Overlapping pair projectors on a tree of eight sites

Each site has d states, and Pᵢⱼ projects two sites on the pair state (i,j) = Σₖ|kk⟩/√d. Enclose the lowest eigenvalue E₀ of
  (a) H = −2P₁₂ − P₂₃ − 2P₃₄ − P₃₅ − 2P₅₆ − 2P₆₇ − 2P₆₈, with d = 5
  (b) H = −4P₁₂ − 4P₂₃ − 3P₃₄ − P₃₅ − P₅₆ − 3P₆₇ − 3P₆₈, with d = 3
  (c) H = −P₁₂ − P₂₃ − 2P₃₄ − P₃₅ − P₅₆ − P₆₇ − P₆₈, with d = 3

Bounds, including intermediate ones, are rounded outwards (lower ones down, upper ones up). Percentages come from the rounded numbers as printed.

(a) Giving each term its own lowest eigenvalue, E₀ ≥ −12. Two projectors that share a site obey PP′P = P/d², so their ranges overlap by 1/d. Divide each bond's coupling into weights w for its two ends. Around one site, Σ wP is then at most the top eigenvalue of the Gram matrix with diagonal w and other entries √(ww′)/d. That matrix is diagonal plus rank one, so a number λ, no less than any w, is at least that eigenvalue if Σ w/(dλ − (d − 1)w) ≤ 1. Split −H into the left sides of
  2P₁₂ + (1/2)P₂₃ ≤ 2.03, as 2/2.15 + 0.5/8.15 ≤ 0.9916
  (1/2)P₂₃ + 2P₃₄ + P₃₅ ≤ 2.11, as 0.5/8.55 + 2/2.55 + 1/6.55 ≤ 0.9955
  2P₅₆ + 2P₆₇ + 2P₆₈ ≤ 2.8, as 2/6 + 2/6 + 2/6 = 1
So E₀ ≥ −6.94.

For an upper bound, take a + b + c with a = (1,2)(3,4)(5,6)(7,8), b = (1,2)(3,4)(5,7)(6,8), c = (1,2)(3,4)(5,8)(6,7). Two such products, drawn together, form loops, and overlap by d^(loops − pairs). Pᵢⱼ multiplies that by 1 if i and j are an odd number of steps apart on a loop, by 1/d if an even number, and by 1/d² if on different loops. So
  ⟨a|H|a⟩ = −(6 + 6/25) = −156/25
  ⟨a|b⟩ = 1/5, ⟨a|H|b⟩ = −(1/5)(8 + 2/5 + 2/25) = −212/125
  ⟨a|c⟩ = 1/5, ⟨a|H|c⟩ = −(1/5)(8 + 2/5 + 2/25) = −212/125
  ⟨b|H|b⟩ = −(6 + 6/25) = −156/25
  ⟨b|c⟩ = 1/5, ⟨b|H|c⟩ = −(1/5)(8 + 2/5 + 2/25) = −212/125
  ⟨c|H|c⟩ = −(6 + 6/25) = −156/25
and ⟨H⟩ = [−156/25 + 2·(−212/125) + 2·(−212/125) − 156/25 + 2·(−212/125) − 156/25]/[1 + 2·(1/5) + 2·(1/5) + 1 + 2·(1/5) + 1] = −6.88.

Hence −6.94 ≤ E₀ ≤ −6.88, a gap of 0.94% of the trial energy's depth below the spectrum's mean (at −12/25).

(b) Term by term, E₀ ≥ −19. Split −H into the left sides of
  4P₁₂ + (5/2)P₂₃ ≤ 4.55, as 4/5.65 + 2.5/8.65 ≤ 0.9970
  (3/2)P₂₃ + 3P₃₄ + P₃₅ ≤ 3.48, as 1.5/7.44 + 3/4.44 + 1/8.44 ≤ 0.9958
  P₅₆ + 3P₆₇ + 3P₆₈ ≤ 4.21, as 1/10.63 + 3/6.63 + 3/6.63 ≤ 0.9991
So E₀ ≥ −12.24.

For an upper bound, take 2a + 2b + c with a = (1,2)(3,4)(5,7)(6,8), b = (1,2)(3,4)(5,8)(6,7), c = (1,4)(2,3)(5,7)(6,8). So
  ⟨a|H|a⟩ = −(10 + 9/9) = −11
  ⟨a|b⟩ = 1/3, ⟨a|H|b⟩ = −(1/3)(13 + 1/3 + 5/9) = −125/27
  ⟨a|c⟩ = 1/3, ⟨a|H|c⟩ = −(1/3)(14 + 5/9) = −131/27
  ⟨b|H|b⟩ = −(10 + 9/9) = −11
  ⟨b|c⟩ = 1/9, ⟨b|H|c⟩ = −(1/9)(17 + 1/3 + 1/9) = −157/81
  ⟨c|H|c⟩ = −(7 + 12/9) = −25/3
and ⟨H⟩ = [4·(−11) + 8·(−125/27) + 4·(−131/27) + 4·(−11) + 4·(−157/81) − 25/3]/[4 + 8·(1/3) + 4·(1/3) + 4 + 4·(1/9) + 1] ≤ −11.9403.

Hence −12.24 ≤ E₀ ≤ −11.9403, a gap of 3.0% of the trial energy's depth below the spectrum's mean (at −19/9). Numerically (uncertified) E₀ ≈ −12.1740, so the upper bound has 78% of the slack.

(c) Term by term, E₀ ≥ −8. Split −H into the left sides of
  P₁₂ + (1/2)P₂₃ ≤ 1.1, as 1/1.3 + 0.5/2.3 ≤ 0.9867
  (1/2)P₂₃ + 2P₃₄ + P₃₅ ≤ 2.28, as 0.5/5.84 + 2/2.84 + 1/4.84 ≤ 0.9965
  P₅₆ + P₆₇ + P₆₈ ≤ 5/3, as 1/3 + 1/3 + 1/3 = 1
So E₀ ≥ −757/150 ≥ −5.0467.

For an upper bound, take a + b + c with a = (1,2)(3,4)(5,6)(7,8), b = (1,2)(3,4)(5,7)(6,8), c = (1,2)(3,4)(5,8)(6,7). So
  ⟨a|H|a⟩ = −(4 + 4/9) = −40/9
  ⟨a|b⟩ = 1/3, ⟨a|H|b⟩ = −(1/3)(5 + 1/3 + 2/9) = −50/27
  ⟨a|c⟩ = 1/3, ⟨a|H|c⟩ = −(1/3)(5 + 1/3 + 2/9) = −50/27
  ⟨b|H|b⟩ = −(4 + 4/9) = −40/9
  ⟨b|c⟩ = 1/3, ⟨b|H|c⟩ = −(1/3)(5 + 1/3 + 2/9) = −50/27
  ⟨c|H|c⟩ = −(4 + 4/9) = −40/9
and ⟨H⟩ = [−40/9 + 2·(−50/27) + 2·(−50/27) − 40/9 + 2·(−50/27) − 40/9]/[1 + 2·(1/3) + 2·(1/3) + 1 + 2·(1/3) + 1] = −44/9 ≤ −4.8888.

Hence −5.0467 ≤ E₀ ≤ −4.8888, a gap of 3.9% of the trial energy's depth below the spectrum's mean (at −8/9). Numerically E₀ ≈ −4.9928, so the upper bound has 66% of the slack.